Delsarte–Yudin bounds for 64 axes on ℝP² with the harmonic contact repulsion max(0, 1 − r/0.7)²

N = 64 undirected axes in ℝ³ act as classical particles. Two at an angle θ have the distance r = sin θ. The energy E sums max(0, 1 − r/0.7)² over all 2016 pairs, and E₀ is its minimum. Particles may coincide.

Bounds are rounded outwards (lower ones down, upper ones up). Gaps and the slack on the trial come from the printed bounds.

Write max(0, 1 − r/0.7)² as f(t), with t = cos²θ. The zonal polynomials of ℝP² are P₁ = (3t − 1)/2, P₂ = (35t² − 30t + 3)/8, P₃ = (231t³ − 315t² + 105t − 5)/16, P₄ = (6435t⁴ − 12012t³ + 6930t² − 1260t + 35)/128, P₅ = (46189t⁵ − 109395t⁴ + 90090t³ − 30030t² + 3465t − 63)/256, … By the addition theorem, each structure factor S_k = 1 + (1/32) Σ_pairs P_k(t) is a sum of squares. For h = Σ c_k P_k,
E = 2048 c₀ − 32 h(1) + Σ_pairs (f − h) + 32 Σ_(k≥1) c_k S_k,
so E₀ ≥ 2048 c₀ − 32 h(1) if h ≤ f and c₁, c₂, … ≥ 0. Numerically f = 0.0432 + 0.183 P₁ + 0.221 P₂ + 0.167 P₃ + 0.0913 P₄ + 0.0460 P₅ + 0.0338 P₆ + 0.0304 P₇ + 0.0228 P₈ + … No coefficient with 1 ≤ k ≤ 20 is below −10⁻⁵.

Linear programs find h, and interval arithmetic proves h ≤ f. The dual optimum (uncertified) gives a particle w partners at each contact point t, and its first negative S_k shows the least degree worth trying next. Up to degree 1 nothing beats h = 0 noticeably.
degree | t (w) with w ≥ 0.01 | f(t) | lower bound | next S_k ≤ −0.002 (k ≤ 30) | seconds
2 | 0 (28), 0.58 (35) | 0, 0.006 | 6.2 | S₃ = −19 | 0.04
3 | 0.111 (41), 0.716 (22) | 0, 0.057 | 40.2 | S₄ = −16 | 0.04
4 | 0 (17.7), 0.275 (29.6), 0.586 (1.1), 0.796 (14.5) | 0, 0, 0.007, 0.126 | 58.42 | S₅ = −13 | 0.03
5 | 0.012 (16.6), 0.19 (22.1), 0.553 (16.3), 0.871 (7.9) | 0, 0, 0.002, 0.237 | 61.13 | S₇ = −8.0 | 0.03
7 | 0.031 (22.4), 0.258 (19.4), 0.595 (14), 0.878 (7.2) | 0, 0, 0.008, 0.251 | 61.54 | S₈ = −7.2 | 0.04
9 | 0 (9.3), 0.083 (17.8), 0.302 (15.4), 0.576 (11.1), 0.775 (4.7), 0.9 (4.7) | 0, 0, 0, 0.005, 0.104, 0.301 | 62.435 | S₁₁ = −7.3 | 0.04
12 | 0 (6.7), …, 0.321 (13.6), 0.564 (9.2), 0.732 (5.5), 0.895 (5.4) | 0, …, 0, 0.003, 0.068, 0.288 | 62.548 | S₁₅ = −6.4 | 0.04
30 | 0 (2.9), …, 0.66 (5.6), 0.758 (1), 0.813 (1.8), 0.898 (4.8) | 0, …, 0.028, 0.088, 0.146, 0.296 | 62.641 | – | 0.09

The best of 300 descents has, numerically, the point group D3d and 13 kinds of site, with t from 6×10⁻⁶ to 0.911. Its S_k start 2.8×10⁻⁶, 6.2×10⁻⁶, 0.00043, 8.4×10⁻⁵, 0.00039, 0.0018, 0.023, 0.0081. Its verified energy gives 62.641 ≤ E₀ ≤ 62.766. Random positions average 87.02, so the correlation energy (the amount that the upper bound saves) is 24.25. Relative to the correlation energy, the gap is 233% at degree 2, 93% at 3, 18% at 4, 6.7% at 5, 5.1% at 7, 1.4% at 9, 0.90% at 12 and 0.52% at 30.

A short certificate is exactly
h = 0.0416 + 0.176 P₁ + 0.2102 P₂ + 0.1527 P₃ + 0.0733 P₄ + 0.0272 P₅ + 0.0152 P₆ + 0.0116 P₇ + 0.0047 P₈,
with h ≤ f proved on 22 subintervals. It has h(1) = 0.7125 against f(1) = 1, so E₀ ≥ 62.396. Its slack on the trial is 0.370. From unrounded values, the S_k supply 3.7% of that, including S₇ (2.4%). The table shares out the rest, assigning the trial's pairs to the nearest local minimum of f − h.
t | P₁, P₂, P₃, P₄, P₅, P₆, P₇, P₈ | f | h | pairs | share of slack
0 | −0.5, 0.375, −0.313, 0.273, −0.246, 0.226, −0.209, 0.196 | 0 | −0.00002 | 366 | 7.6%
0.082 | −0.377, 0.097, 0.101, −0.219, 0.25, −0.203, 0.102, 0.016 | 0 | −4×10⁻⁶ | 528 | 10.7%
0.3 | −0.05, −0.356, 0.274, 0.066, −0.264, 0.14, 0.121, −0.212 | 0 | −0.00001 | 501 | 38.7%
0.576 | 0.364, −0.333, −0.305, 0.166, 0.285, −0.059, −0.259, −0.022 | 0.00487 | 0.00486 | 354 | 27.5%
0.77 | 0.655, 0.081, −0.341, −0.376, −0.094, 0.219, 0.298, 0.11 | 0.09915 | 0.09910 | 114 | 5.3%
0.9 | 0.85, 0.544, 0.172, −0.16, −0.364, −0.399, −0.281, −0.073 | 0.30057 | 0.30046 | 153 | 6.5%

The same h gives E₀ ≥ 0.0208N² − 0.35625N for every N.
N | lower | upper
62 | 57.867 | 58.211
63 | 60.111 | 60.457
64 | 62.396 | 62.766
65 | 64.723 | 65.109
66 | 67.092 | 67.507